Mean-field theory and entanglement in the XY model on a pentagon

Each site has a spin ½ with Pauli matrices X, Y, Z, and a string is a product of these. Is the lowest energy of a product of single-site states also a lower bound on the lowest eigenvalue E₀?
  (a) H = −3X₁X₂ − 3X₁X₅ − 3X₂X₃ − 3X₃X₄ − 3X₄X₅ − 2Y₁Y₂ − 2Y₁Y₅ − 2Y₂Y₃ − 2Y₃Y₄ − 2Y₄Y₅
  (b) H = −X₁X₂ − X₁X₅ − X₂X₃ − X₃X₄ − X₄X₅ − 2Y₁Y₂ − 2Y₁Y₅ − 2Y₂Y₃ − 2Y₃Y₄ − 2Y₄Y₅

Bounds are rounded outwards (lower ones down, upper ones up). Percentages come from the rounded numbers as printed.

(a) Such a product, with Bloch vectors (xᵢ, yᵢ, zᵢ), has the energy E = −3x₁x₂ − 3x₁x₅ − 3x₂x₃ − 3x₃x₄ − 3x₄x₅ − 2y₁y₂ − 2y₁y₅ − 2y₂y₃ − 2y₃y₄ − 2y₄y₅. Each vector has length at most 1, so with one Lagrange multiplier for each site,
  L = 6(x₁² + y₁²) + 6(x₂² + y₂²) + 6(x₃² + y₃²) + 6(x₄² + y₄²) + 6(x₅² + y₅²) ≤ 30,
and completing the squares gives
  2E + L = (3/2)(2x₁ − x₂ − x₅)² + (3/2)(−x₂ + 2x₃ − x₄)² + (3/4)(2x₂ − x₄ − x₅)² + (15/4)(x₄ − x₅)² + (2/3)(3y₁ − y₂ − y₅)² + (2/3)(−y₂ + 3y₃ − y₄)² + (2/21)(7y₂ − y₄ − y₅)² + (22/105)(5y₄ − 2y₅)² + (22/5)y₅².
So every product of single-site states, and every mixture of them, has E ≥ −15.

Now allow entanglement, and start from the uniform mixture with X₁X₂ = X₃X₄ = X₁X₅ = X₄X₅ = 1. With c = cos θ and s = sin θ, U = exp(iθG/2) has U†PU = cP + i·sPG if P anticommutes with G. Apply U in turn for
  G = Z₁Y₂X₅, c₁ = 24/25, s₁ = −7/25
  G = X₃Z₄Y₅, c₂ = 24/25, s₂ = −7/25
  G = X₁Z₂Y₃, c₃ = 24/25, s₃ = −7/25
  G = Y₁X₄Z₅, c₄ = 24/25, s₄ = −7/25
Only products of the fixed strings have nonzero means in the starting state, so ⟨X₁X₂⟩ = c₃c₄ = 576/625, ⟨X₁X₅⟩ = c₁c₂ = 576/625, ⟨X₂X₃⟩ = c₁ = 24/25, ⟨X₃X₄⟩ = c₂c₃ = 576/625, ⟨X₄X₅⟩ = c₄ = 24/25, ⟨Y₁Y₂⟩ = −s₁ = 7/25, ⟨Y₁Y₅⟩ = −s₄ = 7/25, ⟨Y₂Y₃⟩ = −s₃ = 7/25, ⟨Y₃Y₄⟩ = s₁s₂s₃s₄ = 2401/390625, ⟨Y₄Y₅⟩ = −s₂ = 7/25. This gives ⟨H⟩ = −3·(576/625) − 3·(576/625) − 3·(24/25) − 3·(576/625) − 3·(24/25) − 2·(7/25) − 2·(7/25) − 2·(7/25) − 2·(2401/390625) − 2·(7/25) ≤ −16.3066. That is 8.7% deeper than the bound on products. So mean-field theory gives no lower bound, and every ground state is entangled.

On any set of mutually anticommuting strings P, Σ⟨P⟩² ≤ 1, because the operator Σ⟨P⟩P has the mean Σ⟨P⟩² and squares to that same number. These inequalities can be added with weights. The weighted sets
  1 × {X₂X₃, Y₁Y₂}
  1 × {X₃X₄, Y₂Y₃}
  1 × {X₄X₅, Y₃Y₄}
  1 × {X₁X₂, Y₁Y₅}
  1 × {X₁X₅, Y₄Y₅}
add up to ⟨X₁X₂⟩² + ⟨X₁X₅⟩² + ⟨X₂X₃⟩² + ⟨X₃X₄⟩² + ⟨X₄X₅⟩² + ⟨Y₁Y₂⟩² + ⟨Y₁Y₅⟩² + ⟨Y₂Y₃⟩² + ⟨Y₃Y₄⟩² + ⟨Y₄Y₅⟩² ≤ 5. By Cauchy–Schwarz, with each squared coupling divided by its coefficient in that sum,
  ⟨H⟩² ≤ 5·(9 + 9 + 9 + 9 + 9 + 4 + 4 + 4 + 4 + 4) = 325,
so all states have ⟨H⟩ ≥ −5√13 ≥ −18.0278.

Hence −18.0278 ≤ E₀ ≤ −16.3066, a gap of 11% of the trial energy's depth below the spectrum's mean (at 0). Numerically (uncertified) E₀ ≈ −16.8038, so the lower bound has 71% of the slack.

(b) Here E = −x₁x₂ − x₁x₅ − x₂x₃ − x₃x₄ − x₄x₅ − 2y₁y₂ − 2y₁y₅ − 2y₂y₃ − 2y₃y₄ − 2y₄y₅. With
  L = 4(x₁² + y₁²) + 4(x₂² + y₂²) + 4(x₃² + y₃²) + 4(x₄² + y₄²) + 4(x₅² + y₅²) ≤ 20,
we have
  2E + L = (2y₁ − y₂ − y₅)² + (−y₂ + 2y₃ − y₄)² + (1/2)(2y₂ − y₄ − y₅)² + (5/2)(y₄ − y₅)² + (1/4)(4x₁ − x₂ − x₅)² + (1/4)(−x₂ + 4x₃ − x₄)² + (1/56)(14x₂ − x₄ − x₅)² + (19/616)(11x₄ − 3x₅)² + (38/11)x₅².
So every product of single-site states has E ≥ −10.

Now allow entanglement, and start from the uniform mixture with Y₂Y₃ = Y₃Y₄ = Y₁Y₅ = Y₄Y₅ = 1. Apply U in turn for
  G = X₁Y₄Z₅, c₁ = 24/25, s₁ = 7/25
  G = Y₂Z₃X₄, c₂ = 24/25, s₂ = 7/25
  G = Z₁X₂Y₅, c₃ = 24/25, s₃ = 7/25
  G = Y₃Z₄X₅, c₄ = 24/25, s₄ = 7/25
Then ⟨X₁X₂⟩ = s₃ = 7/25, ⟨X₁X₅⟩ = s₁ = 7/25, ⟨X₂X₃⟩ = s₁s₂s₃s₄ = 2401/390625, ⟨X₃X₄⟩ = s₂ = 7/25, ⟨X₄X₅⟩ = s₄ = 7/25, ⟨Y₁Y₂⟩ = c₁ = 24/25, ⟨Y₁Y₅⟩ = c₃c₄ = 576/625, ⟨Y₂Y₃⟩ = c₂c₃ = 576/625, ⟨Y₃Y₄⟩ = c₄ = 24/25, ⟨Y₄Y₅⟩ = c₁c₂ = 576/625. This gives ⟨H⟩ = −7/25 − 7/25 − 2401/390625 − 7/25 − 7/25 − 2·(24/25) − 2·(576/625) − 2·(576/625) − 2·(24/25) − 2·(576/625) ≤ −10.4957. That is 5.0% deeper than the bound on products, so the ground state is entangled.

The weighted sets
  1 × {X₂X₃, Y₁Y₂}
  1 × {X₃X₄, Y₂Y₃}
  1 × {X₄X₅, Y₃Y₄}
  1 × {X₁X₂, Y₁Y₅}
  1 × {X₁X₅, Y₄Y₅}
add up to ⟨X₁X₂⟩² + ⟨X₁X₅⟩² + ⟨X₂X₃⟩² + ⟨X₃X₄⟩² + ⟨X₄X₅⟩² + ⟨Y₁Y₂⟩² + ⟨Y₁Y₅⟩² + ⟨Y₂Y₃⟩² + ⟨Y₃Y₄⟩² + ⟨Y₄Y₅⟩² ≤ 5. By Cauchy–Schwarz,
  ⟨H⟩² ≤ 5·(1 + 1 + 1 + 1 + 1 + 4 + 4 + 4 + 4 + 4) = 125,
so all states have ⟨H⟩ ≥ −5√5 ≥ −11.1804.

Hence −11.1804 ≤ E₀ ≤ −10.4957, a gap of 6.5% of the trial energy's depth below the spectrum's mean (at 0). Numerically E₀ ≈ −10.6507, so the lower bound has 77% of the slack.